Two fermions and an impurity in a one-dimensional trap

Two identical fermions A of mass 1 and an atom B of mass 3 move on a continuous line, each in a harmonic trap with ħ = ω = 1. Pairs repel by gδ(x − x′), with g(AB) = 5. E is the lowest level of even parity of the internal motion, without the centre of mass's ½.

Bounds are rounded outwards (lower ones down, upper ones up). Gaps come from the printed numbers.

In mass-scaled coordinates this is a plane oscillator, where a pair of reduced mass μ makes a δ line of strength γ = g√μ: 5√(3/4) = 4.3301 for AB. Each ordering fills a wedge of angle φ, with cos²φ = (1/2) × (3/4)/1² = 3/8 (52.24°) for AAB and cos²φ = (3/4) × (3/4)/3² = 1/16 (75.52°) for ABA. Free levels are 3, 5, 5, 7, 7, 7, 9, 9, …, and hard cores on all three pairs give 1 + 180°/52.24° in AAB, so 3 ≤ E ≤ 4.446.

In the free state with (1, 1) quanta along and across AA, √π V = 2 × 4.3301 × 45/64 ≈ 6.089, so first order estimates 3 + 6.089/√π = 6.435, beyond even the hard-core value.

Weinstein weakens each line by letting it act on only n Hermite modes. With G their free resolvent, each negative eigenvalue of 1/γ + G(ε) is a level lifted above ε. Take ε = 3.43 and the mode exp(−x²/2), which leaves 2.93 for the motion across. On one line G = Γ(−1.215)/2Γ(−0.715) = −0.51211. Between lines √π G = Σⱼ C(2j, j) 4⁻ʲ cos²ʲφ/(2j + 1 − ε):
AB and the other AB: −1/2.43 − (1/32)/0.43 + (3/2048)/1.57 + 7.63×10⁻⁵/3.57 + 4.17×10⁻⁶/5.57 + …, so the whole series gives G = −0.27264.
On the normalized difference of the AB modes, 1/γ + G = 0.23094 − 0.51211 + 0.27264 ≈ −0.0085. Of one free level under 3.43, none can stay, so E ≥ 3.43. At 3.48, 0.061 lifts zero of one, too few.

Rayleigh–Ritz with polynomials in each wedge's polar coordinates gives upper bounds. Gaps are relative to the shift from 3, about 1.16.
n | trial functions | lower | upper | gap | time
1 | hard cores | 3.43 | 4.45 | 88% | 30 ms
2 | 10 | 4.15 | 4.30 | 13% | 40 ms
4 | 36 | 4.16128 | 4.16140 | 0.010% | 50 ms
8 | 78 | 4.1613721 | 4.1613763 | 0.00036% | 50 ms
16 | 170 | 4.16137582 | 4.16137610 | 2.4×10⁻⁵% | 90 ms
So 4.16137582 ≤ E ≤ 4.16137610.

The same methods enclose the other low levels of this symmetry.
level | free | bounds (lower at n = 8) | all cores hard
second | 5 | [5.435367, 5.435369] | 1 + 360°/75.52° ≈ 5.767 in ABA
third | 5 | [6.121028, 6.121052] | 3 + 180°/52.24° ≈ 6.446 in AAB
fourth | 7 | [7.396559, 7.396565] | 3 + 360°/75.52° ≈ 7.767 in ABA
fifth | 7 | [7.602489, 7.602491] | 1 + 360°/52.24° ≈ 7.891 in AAB
sixth | 7 | [8.087098, 8.087181] | 5 + 180°/52.24° ≈ 8.446 in AAB

Scaling all couplings:
g(AB) | lower at n = 16 | upper
0.5 | 3.2996890 | 3.2996891
2.5 | 3.9152707 | 3.9152709
10 | 4.3051860 | 4.3051864
50 | 4.4187824 | 4.4187828